Proving the ground-state spin of a dimer of σ-, π- and δ-bonded ions with four electrons as the crystal field varies

The cluster has eight orbitals and four electrons, with model parameters in eV:
- ions A and B: orbitals σ, π, π′ and δ at ε = 0; U = 1.5, J = 0.3
Each atom has Σ εᵢnᵢ + U Σ nᵢ↑nᵢ↓, plus Kanamori's (U − 5J/2)nᵢnⱼ − 2J Sᵢ·Sⱼ + J(c†ᵢ↑c†ᵢ↓cⱼ↓cⱼ↑ + h.c.) for each pair of its orbitals. The hopping −t Σσ (c†ᵢσ cⱼσ + h.c.) has t = 1.2 for A(σ)–B(σ); t = 0.6 for A(π)–B(π) and A(π′)–B(π′); t = 0.15 for A(δ)–B(δ).

Let H(λ) be this Hamiltonian with λ eV added to the levels of A(σ) and B(σ). E(S) is the finite model's lowest energy with four electrons and total spin S. Which spin is lowest at each point of 0 ≤ λ ≤ 1.5?

Lower bounds are rounded down, intervals where the spin is proved are rounded inwards, and those that contain a crossing outwards. Percentages come from the printed intervals.

Values on a grid prove nothing in between, but each E is a minimum of functions linear in λ, and so is concave. It therefore lies above the chord through any two lower bounds, between their points, and below the straight line ⟨H(λ)⟩ of any one trial state, whose slope is that state's occupation of the raised orbitals. The lower bounds below come from verified Cholesky factorizations (the numbers of multiplets are 336 for S = 0, 378 for S = 1 and 70 for S = 2; 0.5 s in all), and the lines from the lowest state at each point, rounded upwards.

λ | E(0) ≥ | line above E(0) | E(1) ≥ | line above E(1) | E(2) ≥ | line above E(2)
0 | −1.1078 | −1.1077 + 1.9903λ | −1.3130 | −1.3129 + 1.9889λ | −0.9040 | −0.9039 + 1.0001λ
0.5 | −0.1149 | −1.1042 + 1.979λ | −0.3211 | −1.3089 + 1.9758λ | −0.4040 | −0.9039 + 1.0001λ
0.91 | 0.0185 | −0.0115 + 0.0331λ | 0.1060 | −0.8044 + 1.0007λ | 0.0060 | −0.9039 + 1.0001λ
1 | 0.0210 | −0.0016 + 0.0228λ | 0.1834 | 0.168 + 0.0155λ | 0.0960 | −0.9039 + 1.0001λ
1.5 | 0.0269 | 0.0176 + 0.0063λ | 0.1873 | 0.1815 + 0.004λ | 0.2630 | 0.2631 + 0.0001λ

The lines above E(0) from λ = 1 and 1.5 meet at λ ≈ 1.16364, at a height of 0.0249. The nearest rival chord, under E(2), is at 0.1507 there and clears both ends too, so S = 0 on that whole interval. Between λ = 0 and 0.5, the chord under E(2) minus the line −1.3129 + 1.9889λ above E(1) goes from 0.4089 to −0.08555, which gives S = 1 from 0 up to 0.413. Between λ = 0.5 and 0, the chord under E(1) minus the line −0.9039 + 1.0001λ above E(2) goes from 0.08275 to −0.4091, which gives S = 2 from 0.5 down to 0.4159. Between λ = 1 and 0.91, the chord under E(2) minus the line −0.0016 + 0.0228λ above E(0) goes from 0.0748 to −0.013148, which gives S = 0 from 1 down to 0.924. The points were chosen one at a time, each near the middle of a long stretch that was still open. Using every interval's chords and the lines from its two ends, they decide this much:

point added | proved | share of the range left open
0 and 1.5 | S = 1 on (0, 0.16); S = 0 on (1.34, 1.5) | 79%
1 | S = 1 on (0, 0.23); S = 0 on (0.93, 1.5) | 47%
0.5 | S = 1 on (0, 0.414); S = 2 on (0.416, 0.896); S = 0 on (0.924, 1.5) | 2.0%
0.91 | S = 1 on (0, 0.4149); S = 2 on (0.4159, 0.9226); S = 0 on (0.9231, 1.5) | 0.10%

The triplet and the quintet cross somewhere in 0.4149 ≤ λ ≤ 0.4159. At λ = 0.5 their lines' slopes are 1.9758 and 1.0001, so raising λ favours the quintet. The quintet and the singlet cross somewhere in 0.9226 ≤ λ ≤ 0.9231. At λ = 0.91 their lines' slopes are 1.0001 and 0.0331, so raising λ favours the singlet.